Building a superpotential for a well behind a barrier, one function at a time

In the continuum in three dimensions, H = −∇² + V(r) (ħ = 1, mass ½), with V(r) = 40(r² − 2)e^(−r²/2). Bound the lowest level E with ℓ = 0 and with ℓ = 1 by factorizing H. Errors are relative to the binding energy.

Bounds are rounded outwards (lower ones down, upper ones up). Errors come from the printed numbers, unless stated otherwise; those marked "under" are worst cases, rounded up.

For ℓ = 0 and any φ(r), let A = d/dr − 1/r + φ. On reduced radial functions H = A†A + L, where L = V + φ′ + 2φ/r − φ², so E ≥ inf L (Barta), as A†A ≥ 0. If the solution of Au = 0 has a finite norm and energy, it gives the upper bound ⟨L⟩. Maximizing inf L is a convex problem. Of 27 candidate terms, each step adds the one that does best and can be rounded and proved in interval arithmetic, with near ties going to the shorter formula. A few of the others, picked by rank, are compared with it, using unrounded and uncertified optima. The tables give each step's bounds, L at a few radii, and the time to round and prove the lower bound. Errors are measured from the middle of the node count's interval.

1. Alone, r/(1 + r²) leaves an error of 3.4%. Using r e^(−r²) instead would make it 1.2 times as large, and using r/√(1 + r²) instead would make it 1.5 times as large. With φ = 9r/(1 + r²), L = 27/(1 + r²) − 99r²/(1 + r²)² − 80e^(−0.5r²) + 40r²e^(−0.5r²) ≥ −56.5, tightest at r ≈ 0.42. Here u = r (1 + r²)^(−9/2).
2. Adding r e^(−4r²) removes 73% of the error. That gain would be 76% as large with r/(0.25 + r²), under 1% with 1/√r and under 1% with a constant. With φ = 11r/(1 + r²) − 2.7r e^(−4r²), L = 33/(1 + r²) − 143r²/(1 + r²)² − 80e^(−0.5r²) + 40r²e^(−0.5r²) − 8.1e^(−4r²) + 21.6r²e^(−4r²) + 59.4r²e^(−4r²)/(1 + r²) − 7.29r²e^(−8r²) ≥ −55.13, tightest at r ≈ 0 and 0.51. Here u = r (1 + r²)^(−11/2) exp(−0.3375e^(−4r²)).
3. Adding r e^(−r²) removes 80% of the error. That gain would be 83% as large with r/√(0.25 + r²), 30% with 1/(1 + r) and 19% with 1/r. With φ = 22r/(1 + r²) − 2.4r e^(−4r²) − 11.17r e^(−r²), φ′ = −22(1 + r)(r − 1)/(1 + r²)² + 2.4(8r² − 1)e^(−4r²) + 11.17(2r² − 1)e^(−r²) and L ≥ −54.718, tightest at r ≈ 0 and 0.51.
4. Adding r/(0.25 + r²) removes 62% of the error. That gain would be 98% as large with r/√(0.25 + r²). With φ = 21.6r/(1 + r²) − 3.2r e^(−4r²) − 11.14r e^(−r²) + 0.305r/(0.25 + r²), φ′ = −21.6(1 + r)(r − 1)/(1 + r²)² + 3.2(8r² − 1)e^(−4r²) + 11.14(2r² − 1)e^(−r²) − 1.22(1 + 2r)(2r − 1)/(1 + 4r²)² and L ≥ −54.656, tightest at r ≈ 0.24 and 0.57.

A validated node count gives −54.617668 < E < −54.617667.
step | lower | error | upper | error | L(0.07) | L(0.22) | L(0.38) | L(0.58) | L(0.9) | time
1 | −56.5 | 3.4% | −54.10 | 0.95% | −53.2 | −54.8 | −56.4 | −54.7 | −41.3 | 10 ms
2 | −55.13 | 0.94% | −54.536 | 0.15% | −55.05 | −54.81 | −54.91 | −54.97 | −47.47 | 30 ms
3 | −54.718 | 0.18% | −54.61676 | 0.0017% | −54.697 | −54.632 | −54.661 | −54.678 | −53.43 | 50 ms
4 | −54.656 | 0.070% | −54.61738 | 0.00053% | −54.581 | −54.654 | −54.627 | −54.656 | −53.905 | 0.1 s

Refitting without one term multiplies the final unrounded error by 12 (r/(1 + r²)), 9.9 (r e^(−4r²)), 7.1 (r e^(−r²)) and 2.6 (r/(0.25 + r²)). At step 4 the dual optimum (uncertified), the lowest-energy distribution that these terms can't rule out, puts probabilities 0.544, 0.452 and 0.004 at r ≈ 0.255, 0.567 and 1.61. Its ⟨r⟩ ≈ 0.401 and ⟨V⟩ ≈ −66.6 compare with the true 0.399 and −66.6.

For ℓ = 1, L = V + φ′ + 4φ/r − φ².

1. Alone, r e^(−0.25r²) leaves an error of 0.63%. Using r e^(−0.5r) instead would make it 5.1 times as large, and using r/(4 + r²) instead would make it 8.8 times as large. With φ = 8.3r e^(−0.25r²), L = 41.5e^(−0.25r²) − 4.15r²e^(−0.25r²) − 80e^(−0.5r²) − 28.89r²e^(−0.5r²) ≥ −38.98, tightest at r ≈ 0.54.
2. Adding r/√(4 + r²) removes 99% of the error. That gain would be 80% as large with r e^(−r²). With φ = 5.447r e^(−0.25r²) + 5.616r/√(4 + r²), L = 28.08/√(4 + r²) − 31.539456r²/(4 + r²) − 5.616r²/(4 + r²)^(3/2) + 27.235e^(−0.25r²) − 2.7235r²e^(−0.25r²) − 61.180704r²e^(−0.25r²)/√(4 + r²) − 80e^(−0.5r²) + 10.330191r²e^(−0.5r²) ≥ −38.7399, tightest at r ≈ 0.52. Here u = r² exp(10.894e^(−0.25r²) − 5.616√(4 + r²)).
3. Adding r/√(1 + r²) removes 96% of the error. That gain would be 99% as large with r/(1 + r²). With φ = 5.533r e^(−0.25r²) + 5.5706r/√(4 + r²) − 0.06567r/√(1 + r²), φ′ = 2.7665(2 − r²)e^(−0.25r²) + 22.2824/(4 + r²)^(3/2) − 0.06567/(1 + r²)^(3/2) and L ≥ −38.73686, tightest at r ≈ 0, 0.55 and 0.92.

A validated node count gives −38.7367383 < E < −38.7367382.
step | lower | error | upper | error | L(0.2) | L(0.36) | L(0.53) | L(0.74) | L(1) | time
1 | −38.98 | 0.63% | u ∉ L² | – | −38.63 | −38.83 | −38.97 | −38.66 | −36.96 | 10 ms
2 | −38.7399 | 0.0082% | −38.73673801 | under 8×10⁻⁷% | −38.7298 | −38.7366 | −38.7399 | −38.7346 | −38.7284 | 40 ms
3 | −38.73686 | 0.00031% | −38.73673815 | under 4×10⁻⁷% | −38.73675 | −38.73675 | −38.73685 | −38.73676 | −38.73662 | 90 ms

At step 2 the dual optimum (uncertified), the lowest-energy distribution that these terms can't rule out, puts probabilities 0.96 and 0.04 at r ≈ 0.53 and 1.3. Its ⟨r⟩ ≈ 0.561 and ⟨V⟩ ≈ −57.6 compare with the true 0.547 and −57.5.

These factorizations alone put the excitation energy between 15.880 and 15.920.